Bounds on He₄⁶⁺ (pair of crossed bonds R apart, R = 1.25 bohr) carried over from other molecules

Two electrons move in the continuum around fixed nuclei: the bonds He(1)–He(2) and He(3)–He(4) have length R and are perpendicular to each other and to the line between their midpoints, which are R apart, where R = 1.25. In atomic units Ĥ = h₁ + h₂ + 1/r₁₂, with h = −∇²/2 − 2/r_He(1) − 2/r_He(2) − 2/r_He(3) − 2/r_He(4). Energies omit the nuclear repulsion, 2·4/1.25 + 4·4/1.531 ≈ 16.851. The point group is D2d, with He(1) at (0.44, −0.44, −0.63), He(2) at (−0.44, 0.44, −0.63), He(3) at (0.44, 0.44, 0.63) and He(4) at (−0.44, −0.44, 0.63). How well do certified results for other charges and sizes bound the energy E of its lowest singlet and triplet, with no new integral?

Bounds are rounded outwards (lower ones down, upper ones up), with L/κ and its weighted sum rounded down and the cost of missing charge up. Percentages come from the printed numbers.

Let another molecule have the certified lower bound L, and fit on some of these centres when enlarged κ times. Scaling gives κT − ΣZ/r + 1/r₁₂ ≥ L/κ with its charges Z, where T is the kinetic energy. Averaging over equivalent placings shares those charges out. From a library of solved molecules of comparable charge and size, a linear program picks some, with weights w that use no more repulsion than Ĥ has (Σw ≤ 1), and leave a share t = 1 − Σwκ ≥ 0 of T. If charges totalling z are missing once w is rounded down, they and tT are bounded like a hydrogenic atom, which costs z²/t for singlets and 5z²/(8t) for triplets. Then E is at least Σ wL/κ less that cost. Each row names a molecule, its charges and the centres that it is put on, and κ is the first two centres' distance here over that in the molecule (rounded up if irrational). The linear program is run with molecules of up to two, three and then four centres, and a run is left out if it closes under a tenth of the remaining gap to the direct upper bound below.

singlets of diatomics | L | κ | Z at He(1) | L/κ | w
Li₂⁴⁺ (3, 3) on He(1), He(3) | −11.539 | 1.530931/2 ≈ 0.76547 | 1.5 | −15.075 | 0.404
Be₂⁶⁺ (4, 4) on He(1), He(3) | −20.757 | 1.530931/1.5 ≈ 1.02063 | 2 | −20.338 | 0.191
B₂⁸⁺ (5, 5) on He(1), He(3) | −32.327 | 1.530931/1.25 ≈ 1.22475 | 2.5 | −26.395 | 0.404
weighted sum |  | 0.99898921 | 1.998 | −20.6385 | 0.999

With z = 4·0.002 and t = 0.00101079, E ≥ −20.6385 − 0.0634 = −20.7019.

singlets of up to four centres | L | κ | Z at He(1) | L/κ | w
Li₂H₂⁶⁺ (3, 3, 1, 1) on He(1), He(2), He(3), He(4) | −16.241 | 1.25/1.25 = 1 | 2 | −16.241 | 1
weighted sum |  | 1 | 2 | −16.2410 | 1

No charge is missing, so E ≥ −16.2410. From above, the library's best singlet trial function for this shape, that of He₂H₂⁴⁺ (2, 2, 1, 1) on He(1), He(2), He(3), He(4), with κ = 5/6, has T ≤ 3.322, 1/r₁₂ ≤ 0.856 and Σ1/r ≥ 2.587 at He(1)/He(2) and 1.258 at He(3)/He(4), so E ≤ 3.322/(5/6)² + (0.856 − 4·2.587 − 4·1.258)/(5/6) ≤ −12.645.

triplets of diatomics | L | κ | Z at He(1) | L/κ | w
Li₂⁴⁺ (3, 3) on He(1), He(3) | −11.508 | 1.530931/2 ≈ 0.76547 | 1.5 | −15.034 | 0.5
B₂⁸⁺ (5, 5) on He(1), He(3) | −32.235 | 1.530931/1.25 ≈ 1.22475 | 2.5 | −26.320 | 0.484
B₂⁸⁺ (5, 5) on He(1), He(3) | −34.001 | 1.530931/1 ≈ 1.53094 | 2.5 | −22.210 | 0.015
weighted sum |  | 0.9984781 | 1.9975 | −20.5891 | 0.999

With z = 4·0.0025 and t = 0.0015219, E ≥ −20.5891 − 0.0411 = −20.6302.

triplets of up to four centres | L | κ | Z at He(1) | L/κ | w
Li₂H₂⁶⁺ (3, 3, 1, 1) on He(1), He(2), He(3), He(4) | −15.512 | 1.25/1.25 = 1 | 2 | −15.512 | 1
weighted sum |  | 1 | 2 | −15.5120 | 1

No charge is missing, so E ≥ −15.5120. From above, the library's best triplet trial function for this shape, that of HeH₃³⁺ (2, 1, 1, 1) on He(1), He(2), He(3), He(4), with κ = 5/6, has T ≤ 3.291, 1/r₁₂ ≤ 0.547 and Σ1/r ≥ 2.675 at He(1), 1.411 at He(2) and 1.553 at He(3)/He(4), so E ≤ 3.291/(5/6)² + (0.547 − 2·2.675 − 2·1.411 − 4·1.553)/(5/6) ≤ −11.865.

Solving this system directly shows the losses. In brackets is each bound's distance from the direct upper bound, relative to the ionization energy (the ion's ground energy, from a separate trial function, less this level's upper bound: −7.207 + 13.409 = 6.202 for ¹A₁, −7.207 + 12.410 = 5.203 for ³B₂):

spin | direct enclosure | direct, without electron repulsion | carried lower bounds | carried upper bound
singlet | [−13.4094209, −13.4093956] | −14.416 (16%) | −20.7019 (118%), −16.2410 (46%) | −12.645 (12%)
triplet | [−12.4104233, −12.4103978] | −13.114 (14%) | −20.6302 (158%), −15.5120 (60%) | −11.865 (10%)